The transverse-field Ising model on an 8-site fragment of the face-centred cubic lattice, at Γ = 1

With Pauli matrices on 8 sites, H = C − Γ Σ Xᵢ and C = Σ J ZᵢZⱼ over 15 bonds:
J = −1 on 1–3, 1–5, 1–6, 1–7, 2–4, 2–6, 3–5, 3–6, 3–8, 4–6, 5–7, 5–8, 6–7, 6–8, 7–8
Bound the lowest energy E₀.

Bounds are rounded outwards (lower ones down, upper ones up), and the values g(b) are rounded down before they are summed. Errors come from the printed bounds.

C is least, −15, in 2 configurations, such as all up. So −15 − 8×1 = −23 ≤ E₀ ≤ −15. Give each site half of its bonds' energy, of size at most ½Σ|J|. Xᵢ anticommutes with that, so E₀ ≥ −2×√(1² + 1²) − 5×√(1² + 2²) − √(1² + 3²) ≥ −17.172.

No off-diagonal element is positive, so E₀ ≥ min Hψ/ψ over configurations, for any ψ > 0 (Barta). Take ψ = r^(C/2) with r = 0.681. If flipping site i raises C by 2bᵢ, then Hψ/ψ = Σ g(bᵢ) with g(b) = −b/2 − 0.681ᵇ, which is at least −3.1 at b = 6, −2.216 at 4, −1.464 at 2, −1 at 0, −1.157 at −2, −2.65 at −4, −7.026 at −6. The worst configuration at each value of C:
C | configurations | down spins of the worst | Hψ/ψ
−15 | 2 | {} | g(6) + 5g(4) + 2g(2) ≥ −17.108
−11 | 6 | {2} | 6g(4) + g(0) + g(−2) ≥ −15.453
−7 | 12 | {5} | g(6) + 6g(2) + g(−4) ≥ −14.534
−3 | 68 | {6} | g(4) + 4g(2) + 2g(0) + g(−6) ≥ −17.098
1 | 114 | {3,7} | 3g(2) + 3g(0) + 2g(−4) ≥ −12.692
5 | 54 | {5,6} | 6g(0) + g(−4) + g(−6) ≥ −15.676
So Barta's bound is E₀ ≥ −17.108.

The eigenvector certifies −16.21171 ≤ E₀ ≤ −16.21170. It has mean X ≈ 0.30, and weight ≈ 0.81 on the 2 minima of C. Optimized Barta and Rayleigh bounds, with sizes counted after symmetry, and errors from that upper end relative to the 1.2117 that it gains below −15:
  log ψ ∝ C (1 parameter): −17.102 (73%) and −15.975 (20%)
  a weight per bond (5 parameters): −16.490 (23%) and −16.097 (9.5%)
  + ZᵢZⱼ at distance 2 (8 parameters): −16.323 (9.2%) and −16.155 (4.7%)
  + all ZᵢZⱼ (9 parameters): −16.310 (8.1%) and −16.161 (4.2%)
  + any function of each bᵢ (17 parameters, 0.1 s): −16.2202 (0.70%) and −16.2094 (0.19%)
Minimizing ⟨H⟩ subject only to ⟨O†O⟩ ≥ 0 needs no enumeration. It gives −16.391 (15%; 31 moments) with O spanned by 1 and single Paulis, −16.391 (15%; 59 moments) with bond ZZ too and −16.2173 (0.46%; 251 moments, 0.4 s) with all bond strings.

The two simple lower bounds at other fields, each retuned:
Γ | anticommutation ≥ | r | Barta ≥ | E₀ ≤
0.25 | −15.15 | 0.53 | −15.25 | −15.07
3 | −28.60 | 0.8387 | −27.69 | −26.00
10 | −81.54 | 0.9494 | −80.98 | −80.41